Ground state of 23 particles with the inverse-cube repulsion 1/r³ in a hard-walled disc

23 identical classical particles are confined to the disc ρ ≤ 1 in 2 dimensions. Each of the 253 pairs adds v = 1/r³, with r the straight-line distance. Enclose the lowest energy E₀ over all configurations.

Bounds, including the cost of any other n, are rounded outwards (lower ones down, upper ones up). Gaps come from the printed bounds.

The tangent in r² at r = 1.45 gives v ≥ 0.82004 − 0.23402r² (rounded outwards). All points lie in a ball of squared radius 1, so Σ_pairs r² ≤ 529, and E₀ ≥ 83. A regular 23-gon at ρ = 1 has the distances 0.272, 0.54, 0.797, 1.039, 1.262, 1.462, 1.634, 1.776, 1.885, 1.958, 1.995. Unrounded, they give v = 49.5, 6.37, 1.98, 0.891, 0.497, 0.320, 0.229, 0.179, 0.149, 0.133, 0.126, so E₀ ≤ 1389.

The best of 600 numerical descents (no symmetry), with its particles grouped by ρ, and with distances and energies from the unrounded positions:
particles | ρ | azimuths φ (°) | nearest r | Σv within
1 | 0.001 | 298 | 0.538 | 0
7 | 0.538 | 42 94 146 197 249 300 351 | 0.466 | 86.562
15 | 1 | 0 24 48 72 96 120 144 168 192 216 240 264 288 312 336 | 0.413 | 257.320
Pairs between rows add 44.925 (1 with 2), 15.000 (1 with 3), 223.274 (2 with 3). The total, verified and rounded up, gives E₀ ≤ 627.09.

Let K(x, x′) = Σ_m K_m(ρ, ρ′) cos m(φ − φ′). If each K_m is a positive semidefinite form in a few functions of ρ, then Σ_ij K, with i = j included, is a sum of squares. Subtracting it and sharing the one-body terms among the pairs gives E₀ ≥ 253 min [v − 2K(x, x′) + W(x) + W(x′)] with W = −K(x, x)/22. With functions adapted to the trial configuration above, a semidefinite program picks K at sampled positions, and the minimum is then bounded rigorously on small cells that cover all positions. Its dual, the relaxed optimum, is a pair distribution that no configuration need have. The table gives its (uncertified) particle count and mean ρ in zones cut midway between the rows above. Gaps are relative to 23a|v′(a)| = 979, with a = 0.413 the median nearest distance.
functions for m = 0, 1, … | relaxed optimum | lower bound | gap | seconds
3 2 1 1 1 | 1.45 at 0.24, 1.64 at 0.56, 19.91 at 1 | 316 | 32% | 8.0
4 3 2 2 2 1 1 | 0.05 at 0.12, 4.19 at 0.4, 18.76 at 1 | 472 | 16% | 7.0
6 4 4 3 3 3 2 2 1 1 1 | 1 at ≈0, 6.29 at 0.52, 15.71 at 1 | 608.5 | 1.9% | 8.2
8 6 6 5 5 4 4 3 3 3 2 2 2 1 1 1 1 | 1 at ≈0, 7 at 0.54, 15 at 1 | 626.05 | 0.11% | 16
10 9 8 7 7 7 6 6 5 5 4 4 4 3 3 3 2 2 2 1 1 1 1 | 1 at ≈0, 7 at 0.54, 15 at 1 | 626.43 | 0.067% | 27

A harmonic costs nothing on a thin ring where its own sum vanishes. On the trial's largest row, the unrounded angles give Σ_ij cos m(φ − φ′) = 0.0003, 1×10⁻⁷, 0, 0, 0, 1×10⁻⁷, 0.01, 0.01, 8×10⁻⁶, 0, 0, 0, 3×10⁻⁸, 0.07 for m = 1 to 14. Most of the best kernel's gap of 0.66 is lost in passing from sampled positions to whole cells.

The number n of particles with ρ < 0.28125 is 1 in the trial and 1 in the best kernel's relaxed optimum. Once n is fixed, pairs with two, one or no particles there can have separate minima. For n = 1 a new kernel gives 22 × 2.49473 + 231 × 2.47438 ≥ 626.46. One more kernel is made for n = 0 and one for n = 2 to 23 together (90 s in all), and each n takes the best bound from any kernel, the earlier ones included:
n | E, at least
0 | 643.46
1 | 626.46
2 | 637.44
3 | 648.63
4 to 23 | 659.30
Every ground state thus has n = 1, and any other n costs at least 10 more. In all, 626.46 ≤ E₀ ≤ 627.09, a gap of 0.064% against the tangent's 56%.